Proving Temple's hypothesis for ¹A₁, ³B₂ and ¹B₂ in two electrons on charges 3/2, 3/2 and 1/2 (equilateral triangle, R = 2.5 bohr)

Two electrons move in the continuum around fixed point charges: X(1), X(2) and X(3) form an equilateral triangle of side R, where R = 2.5. In atomic units Ĥ = h₁ + h₂ + 1/r₁₂, with h = −∇²/2 − (3/2)/r_X(1) − (3/2)/r_X(2) − (1/2)/r_X(3). Energies omit the Coulomb energy among the centres, 2·(3/4)/2.5 + (9/4)/2.5 = 1.5. The point group is C2v, with X(1) at (0, 1.25, −0.31), X(2) at (0, −1.25, −0.31) and X(3) at (0, 0, 1.86). In each of the sectors ¹A₁ (totally symmetric), ³B₂ (transforming like y) and ¹B₂, the levels are E₀ ≤ E₁ ≤ …, with each multiplet counted once. How much repulsion must a bound on E₁ keep for Temple's inequality to bound E₀?

Bounds are rounded outwards (lower ones and ρ down, upper ones up). Gaps and widths come from the printed numbers, and the gaps are rounded up.

For a normalized ψ of K symmetrized correlated Gaussians, λ = ⟨Ĥ⟩ is an upper bound and r = (Ĥ − λ)ψ is the residual. If λ < ρ ≤ E₁, then (Ĥ − E₀)(Ĥ − ρ) ≥ 0, which gives Temple's E₀ ≥ λ − ‖r‖²/(ρ − λ). Even with half its kinetic energy, h is certified to stay above −3.4. So with T the electrons' kinetic energy and any s > 0, Ĥ + c ≥ (T + s)/2 for c = 6.8 + s/2. Dividing the product by Ĥ + c discounts the residual's short wavelengths, and gives the weighted bound E₀ ≥ λ − μ(ρ + c)/(ρ − λ) for a certified μ ≥ 2⟨r|(T + s)⁻¹|r⟩. Both norms are rounded up far enough to cover the rounding of λ.

The states of h below −0.296 are counted by the eigenvalues above 1 of its Birman–Schwinger kernel. Expanding that in 1518 Sturmians, with a bound on the rest, shows that eigenvalue number 30 is at most 0.967, so there are only 29: 12×a₁ + 7×b₂ + 7×b₁ + 3×a₂. Gaussian orbitals |i⟩ approximate those, and 4×a₁ + 2×b₂ + a₂ + b₁ more, marked °, allow for correlation. Bounds on their residuals prove h ≥ Σ eᵢ|i⟩⟨i| − 0.296(1 − P), where P projects on all 37. These are the main ones used below, with their radius about the centre of charge, their mean inverse distance from each kind of centre (which shows where they sit) and their e:

orbital | √⟨r²⟩ | ⟨1/r_X(1)⟩ | ⟨1/r_X(3)⟩ | e
1a₁ | 1.51 | 0.94 | 0.44 | −2.0590
1b₂ | 1.72 | 1.02 | 0.40 | −1.7695
2a₁ | 2.29 | 0.47 | 0.76 | −1.1136
3a₁ | 3.2 | 0.43 | 0.31 | −0.8170
4a₁ | 2.9 | 0.48 | 0.34 | −0.8063
2b₂ | 3.4 | 0.38 | 0.38 | −0.7138
3b₂ | 3.9 | 0.37 | 0.25 | −0.6607
9b₂° | 4.0 | 0.77 | 0.31 | −0.0905

Without repulsion a configuration has its bare energy, the sum of its e. A state with an electron outside P is only known to lie above −2.0590 − 0.296 = −2.3550, a ceiling on every bound from these orbitals. Bazley's projection restores part of the repulsion: by Cauchy–Schwarz, 1/r₁₂ is at least the operator that is (Q r₁₂ Q)⁻¹ on a set Q of configurations and 0 elsewhere, so that replacement lowers every level. A bound is set either by an eigenvalue of the matrix inside Q or by something left outside. Q starts from the lowest two configurations. Each later step adds the lowest one outside if that holds the bound down, and otherwise the one that gains most at that step. The first few give a certificate: with their bare energies D on a diagonal and a rounded matrix M ≥ Q r₁₂ Q, completing squares in D + M⁻¹ − x leaves as many negative ones as there are eigenvalues below x. That is done with the exact M⁻¹ and shown rounded, without terms under 0.0005, and rounding M and x can leave it a little below the table's row for the same configurations. The conclusions use each table's last row, and not these short certificates. Each table also shows how far below λ the two bounds on E₀ fall with that ρ, rounded up.

¹A₁ has 16·17/2 (a₁⊗a₁) + 9·10/2 (b₂⊗b₂) + 8·9/2 (b₁⊗b₁) + 4·5/2 (a₂⊗a₂) = 227 configurations. With K = 256 (66 s), λ = −3.54363042, ‖r‖² = 0.0201, s = 2, c = 7.8 and μ = 6.90×10⁻⁷.

added to Q | its bare energy | ρ set by | ρ | ρ − λ | Temple gap | weighted gap
nothing |  | (1b₂)² | −3.539 | 0.00463042 | 4.35 | 0.00063496
(1a₁)² | −2.0590 − 2.0590 = −4.1180 | (1b₂)² | −3.539 | 0.00463042 | 4.35 | 0.00063496
(1b₂)² | −1.7695 − 1.7695 = −3.5390 | 1a₁ 2a₁ | −3.173 | 0.37063042 | 0.0543 | 0.00000862
1a₁ 2a₁ | −2.0590 − 1.1136 = −3.1726 | Q's matrix | −2.971 | 0.57263042 | 0.0352 | 0.00000582
1b₂ 3b₂ | −1.7695 − 0.6607 = −2.4302 | Q's matrix | −2.965 | 0.57863042 | 0.0348 | 0.00000577
1b₂ 9b₂° | −1.7695 − 0.0905 = −1.8600 | Q's matrix | −2.960 | 0.58363042 | 0.0345 | 0.00000573
1b₂ 2b₂ | −1.7695 − 0.7138 = −2.4833 | Q's matrix | −2.956 | 0.58763042 | 0.0343 | 0.00000569
all 227 |  | Q's matrix | −2.911 | 0.63263042 | 0.0318 | 0.00000534

Dropping the repulsion already gives ρ > λ. For the first three, with x = −2.972:

rows of M | rows of M⁻¹, to four decimals | diagonal of D + M⁻¹ − x
1.910  −0.629  −0.081 | 0.5820  0.1738  0.0284 | −0.5640
−0.629  2.128  −0.135 | 0.1738  0.5235  0.0340 | −0.0435
−0.081  −0.135  2.489 | 0.0284  0.0340  0.4045 | 0.2039

The quadratic form is about −0.564(v₁ − 0.308v₂ − 0.050v₃)² + 0.205(v₃ + 0.208v₂)² + 0.0011v₂². Outside Q nothing is below 1a₁ 3a₁ at −2.8760, so E₁ ≥ −2.972, against the table's −2.971.

³B₂ has 16·9 (a₁⊗b₂) + 8·4 (b₁⊗a₂) = 176 configurations. With K = 256 (66 s), λ = −3.42304010, ‖r‖² = 0.0197, s = 2, c = 7.8 and μ = 3.66×10⁻⁷.

added to Q | its bare energy | ρ set by | ρ | ρ − λ | Temple gap | weighted gap
nothing |  | 1b₂ 2a₁ | −2.884 | 0.53904010 | 0.0366 | 0.00000334
1a₁ 1b₂ | −2.0590 − 1.7695 = −3.8285 | 1b₂ 2a₁ | −2.884 | 0.53904010 | 0.0366 | 0.00000334
1b₂ 2a₁ | −1.7695 − 1.1136 = −2.8831 | 1a₁ 2b₂ | −2.773 | 0.65004010 | 0.0304 | 0.00000284
1a₁ 2b₂ | −2.0590 − 0.7138 = −2.7728 | 1a₁ 3b₂ | −2.720 | 0.70304010 | 0.0281 | 0.00000265
1a₁ 3b₂ | −2.0590 − 0.6607 = −2.7197 | 1b₂ 3a₁ | −2.587 | 0.83604010 | 0.0236 | 0.00000229
1b₂ 3a₁ | −1.7695 − 0.8170 = −2.5865 | 1b₂ 4a₁ | −2.576 | 0.84704010 | 0.0233 | 0.00000226
1b₂ 4a₁ | −1.7695 − 0.8063 = −2.5758 | Q's matrix | −2.537 | 0.88604010 | 0.0223 | 0.00000218
all 176 |  | Q's matrix | −2.520 | 0.90304010 | 0.0219 | 0.00000214

Dropping the repulsion already gives ρ > λ. For the first three, with x = −2.538:

rows of M | rows of M⁻¹, to four decimals | diagonal of D + M⁻¹ − x
2.67  −0.02  −0.21 | 0.3763  0.0046  0.0223 | −0.9142
−0.02  2.80  −0.24 | 0.0046  0.3593  0.0243 | 0.0142
−0.21  −0.24  3.59 | 0.0223  0.0243  0.2815 | 0.0467

The quadratic form is about −0.914(v₁ − 0.005v₂ − 0.024v₃)² + 0.0472(v₃ + 0.517v₂)² + 0.0016v₂². Outside Q nothing is below 1a₁ 3b₂ at −2.7197, so E₁ ≥ −2.7197.

¹B₂ has 16·9 (a₁⊗b₂) + 8·4 (b₁⊗a₂) = 176 configurations. With K = 256 (63 s), λ = −2.9964574, ‖r‖² = 0.0218, s = 2, c = 7.8 and μ = 1.64×10⁻⁶.

added to Q | its bare energy | ρ set by | ρ | ρ − λ | Temple gap | weighted gap
nothing |  | 1b₂ 2a₁ | −2.884 | 0.1124574 | 0.194 | 0.0000717
1a₁ 1b₂ | −2.0590 − 1.7695 = −3.8285 | 1b₂ 2a₁ | −2.884 | 0.1124574 | 0.194 | 0.0000717
1b₂ 2a₁ | −1.7695 − 1.1136 = −2.8831 | 1a₁ 2b₂ | −2.773 | 0.2234574 | 0.0976 | 0.0000369
1a₁ 2b₂ | −2.0590 − 0.7138 = −2.7728 | 1a₁ 3b₂ | −2.720 | 0.2764574 | 0.0789 | 0.0000302
1a₁ 3b₂ | −2.0590 − 0.6607 = −2.7197 | 1b₂ 3a₁ | −2.587 | 0.4094574 | 0.0533 | 0.0000209
1b₂ 3a₁ | −1.7695 − 0.8170 = −2.5865 | 1b₂ 4a₁ | −2.576 | 0.4204574 | 0.0519 | 0.0000204
1b₂ 4a₁ | −1.7695 − 0.8063 = −2.5758 | Q's matrix | −2.544 | 0.4524574 | 0.0482 | 0.0000191
all 176 |  | Q's matrix | −2.531 | 0.4654574 | 0.0469 | 0.0000186

Dropping the repulsion already gives ρ > λ. For the first three, with x = −2.544:

rows of M | rows of M⁻¹, to four decimals | diagonal of D + M⁻¹ − x
1.405  −0.167  −0.224 | 0.7262  0.0521  0.0519 | −0.5583
−0.167  2.735  −0.411 | 0.0521  0.3759  0.0469 | 0.0368
−0.224  −0.411  3.546 | 0.0519  0.0469  0.2907 | 0.0619

The quadratic form is about −0.558(v₁ − 0.093v₂ − 0.093v₃)² + 0.0667(v₃ + 0.775v₂)² + 0.0016v₂². Outside Q nothing is below 1a₁ 3b₂ at −2.7197, so E₁ ≥ −2.7197.

Below, E₀ is enclosed by λ and the smallest gap. Separate Ritz calculations bound E₁ from above. The width of E₀'s enclosure is given relative to the ionization energy (the ion's ground energy, from a separate trial function, less this level's upper bound: −2.058 + 3.543 = 1.485 for ¹A₁, −2.058 + 3.423 = 1.365 for ³B₂, −2.058 + 2.996 = 0.938 for ¹B₂).

sector | leading configurations of E₀ → E₁ (uncertified) | E₀ | width | E₁ | E₁ − E₀
¹A₁ | (1a₁)² (86%) → (1b₂)² (69%) | [−3.54363576, −3.54363042] | 0.00036% | [−2.911, −2.877] | [0.632, 0.667]
³B₂ | 1a₁ 1b₂ (99%) → 1b₂ 2a₁ (67%) | [−3.42304224, −3.42304010] | 0.00016% | [−2.52, −2.512] | [0.903, 0.912]
¹B₂ | 1a₁ 1b₂ (90%) → 1b₂ 2a₁ (53%) | [−2.9964760, −2.9964574] | 0.0020% | [−2.531, −2.525] | [0.465, 0.472]

The second Ritz value of ψ's Gaussians, −2.506 in ³B₂ and −2.501 in ¹B₂, is above E₁ and would be a false ρ. The lowest triplet is ³B₂, as the same methods give ³A₁ ≥ −2.7892, ³B₁ ≥ −2.6695 and ³A₂ ≥ −2.4404.